The Neumann gap of a nonomino

· · · A ·
· · · B C
D E F G ·
H I · · ·

With ∂ψ/∂n = 0 on the boundary of these 9 unit squares, the continuum −∇² has λ₁ = 0. Bound λ₂. Refine the bounds with high-order elements.

Bounds are rounded outwards (lower ones down, upper ones up). Widths come from the printed bounds.

Let m be the mean of ψ on a square. Over adjacent pairs, Σ(m − m′)² ≤ ∫|∇ψ|², and the variance within the squares is at most ∫|∇ψ|²/π². Adding the variances between and within them gives 1/λ₂ ≤ 1/a + 1/π², where a is the gap of the squares' graph Laplacian.

Dropping HI leaves a tree. Join every pair of squares by its path. By Cauchy–Schwarz, 9/a is at most the largest total length of the paths through one link.

link | smaller side | sizes | each side's summed distances to it | total length
FG | ABCG | 4, 5 | 5, 8 | 4×5 + 5×5 + 4×8 = 77
EF | DEHI | 4, 5 | 4, 9 | 4×5 + 5×4 + 4×9 = 76
BG | ABC | 3, 6 | 2, 13 | 3×6 + 6×2 + 3×13 = 69
DE | DH | 2, 7 | 1, 15 | 2×7 + 7×1 + 2×15 = 51
DH | H | 1, 8 | 0, 22 | 8 + 22 = 30
AB | A | 1, 8 | 0, 20 | 8 + 20 = 28
BC | C | 1, 8 | 0, 20 | 8 + 20 = 28
EI | I | 1, 8 | 0, 17 | 8 + 17 = 25

So a ≥ 9/77 and λ₂ ≥ 0.115. The full Laplacian has the diagonal (1, 3, 1, 2, 3, 2, 2, 2, 2). With 0.158 taken off it, the pivots are 0.842, 1.65, 0.238, 1.84, 2.30, 1.41, −1.01, 1.16, 0.0022. Only G's is negative, so a > 0.158 and λ₂ ≥ 0.155. From above, try a bilinear ψ with these corner values:

  ·   ·   ·  24  24   ·
  ·   ·   ·  21  21  21
−21 −18  −8   9  17  22
−21 −19 −11   5  11   ·
−21 −19 −18   ·   ·   ·

Summed from A to I, ∫|∇ψ|² = (54 + 544 + 76 + 40 + 514 + 1708 + 448 + 24 + 244)/6 = 1826/3, ∫ψ² = (18252 + 10660 + 14794 + 14062 + 7312 + 910 + 4192 + 14412 + 10210)/36 = 23701/9 and ∫ψ = −3/2. Without its mean, ψ gives λ₂ ≤ 0.232. On triangles of diameter h, Crouzeix–Raviart elements with Liu's correction, and conforming linear ones, give these lower and upper bounds:

h | edges | lower | upper | width/upper | time
1 | 63 | 0.178 | 0.234 | 24% | 8 ms
1/2 | 234 | 0.192 | 0.214 | 10% | 20 ms
1/4 | 900 | 0.1978 | 0.2062 | 4.1% | 30 ms
1/8 | 3528 | 0.2002 | 0.2035 | 1.6% | 0.2 s (also bounding λ₃ to λ₆)

The finest mesh also proves λ₃ ≥ ρ = 1.16. For a normalized trial state u of energy Λ < ρ and a field σ with div σ = −Λu and σ·n = 0 on the walls, let η² = ∫|σ − ∇u|². Lehmann–Goerisch gives 1/λ₂ ≤ 1/Λ + ρη²/(Λ²(ρ − Λ)).

degree | triangles | η² | lower | upper Λ | width/upper | time
2 | 36 | 0.00631 | 0.1987 | 0.206197 | 3.6% | 10 ms
3 | 132, graded | 8.3×10⁻⁵ | 0.20176 | 0.20187 | 0.054% | 30 ms
4 | 228, graded | 2.3×10⁻⁶ | 0.2018042 | 0.2018070 | 0.0014% | 70 ms